Testing the largest local energy for a well between two plateaus

(a) A particle on the line has H = −d²/dx² + V with V = 8 tanh⁴x + (1/2) tanh x (ħ²/2m = 1). E₀ is its lowest energy. Put t = tanh x ∈ (−1, 1), so that t′ = 1 − t² and V = 8t⁴ + t/2, which tends to 15/2 on the left and 17/2 on the right. Let φ > 0 have −φ′/φ = W, where W = 3t. Prove or refute the claim E₀ ≤ sup Hφ/φ.
(b) A particle on the line has H = −d²/dx² + V with V = 8 tanh⁴x + 9 tanh x (ħ²/2m = 1). Put t = tanh x ∈ (−1, 1), so that t′ = 1 − t² and V = 8t⁴ + 9t, which tends to −1 on the left and 17 on the right. Let φ > 0 have −φ′/φ = W, where W = 3t + 2. The rest is as in (a).

Bounds are rounded outwards (lower ones down, upper ones up). Gaps and percentages come from the rounded numbers as printed.

(a) The local energy is U = Hφ/φ = V + W′ − W². Here
  W′ = 3 − 3t² and W² = 9t²
  U = 8t⁴ − 12t² + t/2 + 3
  121/40 − U = −8t⁴ + 12t² − t/2 + 1/40 = 8t²(t + 1)(1 − t) + 4(t − 1/16)² + 3/320 ≥ 0
so sup U ≤ 121/40 = 3.025. As W runs from −3 to 3, φ decays and its energy is an average of U, and the claim is true.

The other half of Barta's inequality, E₀ ≥ inf U, holds for any other W too, and needs no decay. With W = bt³ + at, U = −b²t⁶ + (−2ab − 3b + 8)t⁴ + (−a² − a + 3b)t² + t/2 + a, and inf U is largest near a = 1.36 and b = 1.15. For W = 5t³/4 + 5t/4,
  W′ = −15t⁴/4 + 5t²/2 + 5/4 and W² = 25t⁶/16 + 25t⁴/8 + 25t²/16
  U = −25t⁶/16 + 9t⁴/8 + 15t²/16 + t/2 + 5/4
  U − 47/40 = −25t⁶/16 + 9t⁴/8 + 15t²/16 + t/2 + 3/40 = (t + 1/5)²[(t + 1)[(1 − t)[(25/16)(t − 1/5)² + 9/16] + 9/40] + 433/7100] + (529/3550)(t + 117/230)² ≥ 0
so E₀ ≥ 47/40 = 1.175.

Upper bound. Take ψ = χ = sech²x, so that ψ′/χ = −2t. Averaging over the normalized χ², (n + 4)⟨tⁿ⁺¹⟩ = n⟨tⁿ⁻¹⟩, so ⟨t⟩ = 0, ⟨t²⟩ = 1/5 and ⟨t⁴⟩ = 3/35. Then
  kinetic = ⟨4t²⟩ = 4/5
  potential = ⟨8t⁴ + t/2⟩ = 24/35
and E₀ ≤ 4/5 + 24/35 = 52/35 < 1.486.

So 1.175 ≤ E₀ ≤ 1.486, a gap of 20% of the zero-point energy (1.55). Numerically (uncertified) E₀ ≈ 1.4565. On the same scale the lower bound misses it by 18%, and the upper bounds 3.025 and 1.486 by 101% and 1.9%.

(b) Here
  W′ = 3 − 3t² and W² = 9t² + 12t + 4
  U = 8t⁴ − 12t² − 3t − 1
  −4/5 − U = −8t⁴ + 12t² + 3t + 1/5 = (t + 1/8)²[(t + 1)(10 − 8t) + 331/216] + (5/54)(t + 37/80)² ≥ 0
so sup U ≤ −4/5 = −0.8. As W runs from −1 to 5, φ decays and its energy is an average of U, and the claim is true.

With W = kt² + bt + a, U = (8 − k²)t⁴ − (2bk + 2k)t³ − (2ak + b² + b)t² + (−2ab + 2k + 9)t + b − a², and inf U is largest near a = 1.81, b = 0.946 and k = −2.06. For W = −2t² + t + 11/6,
  W′ = 4t³ − t² − 4t + 1 and W² = 4t⁴ − 4t³ − 19t²/3 + 11t/3 + 121/36
  U = 4t⁴ + 8t³ + 16t²/3 + 4t/3 − 85/36
  U + 99/40 = 4t⁴ + 8t³ + 16t²/3 + 4t/3 + 41/360 = 4(t² + t + 1/6)² + 1/360 ≥ 0
so E₀ ≥ −99/40 = −2.475.

Upper bound. Take ψ = χ = e^(−3x) sech⁴x, so that ψ′/χ = −4t − 3. Averaging over the normalized χ², (n + 8)⟨tⁿ⁺¹⟩ = n⟨tⁿ⁻¹⟩ − 6⟨tⁿ⟩, so ⟨t⟩ = −3/4, ⟨t²⟩ = 11/18 and ⟨t⁴⟩ = 74/165. Then
  kinetic = ⟨16t² + 24t + 9⟩ = 88/9 − 18 + 9 = 7/9
  potential = ⟨8t⁴ + 9t⟩ = 592/165 − 27/4 = −2087/660
and E₀ ≤ 7/9 − 2087/660 = −4721/1980 < −2.384.

So −2.475 ≤ E₀ ≤ −2.384, a gap of 6.4% of the binding energy (1.42 below the continuum at −1). Numerically (uncertified) E₀ ≈ −2.4225. On the same scale the lower bound misses it by 3.7%, and the upper bounds −0.800 and −2.384 by 114% and 2.7%.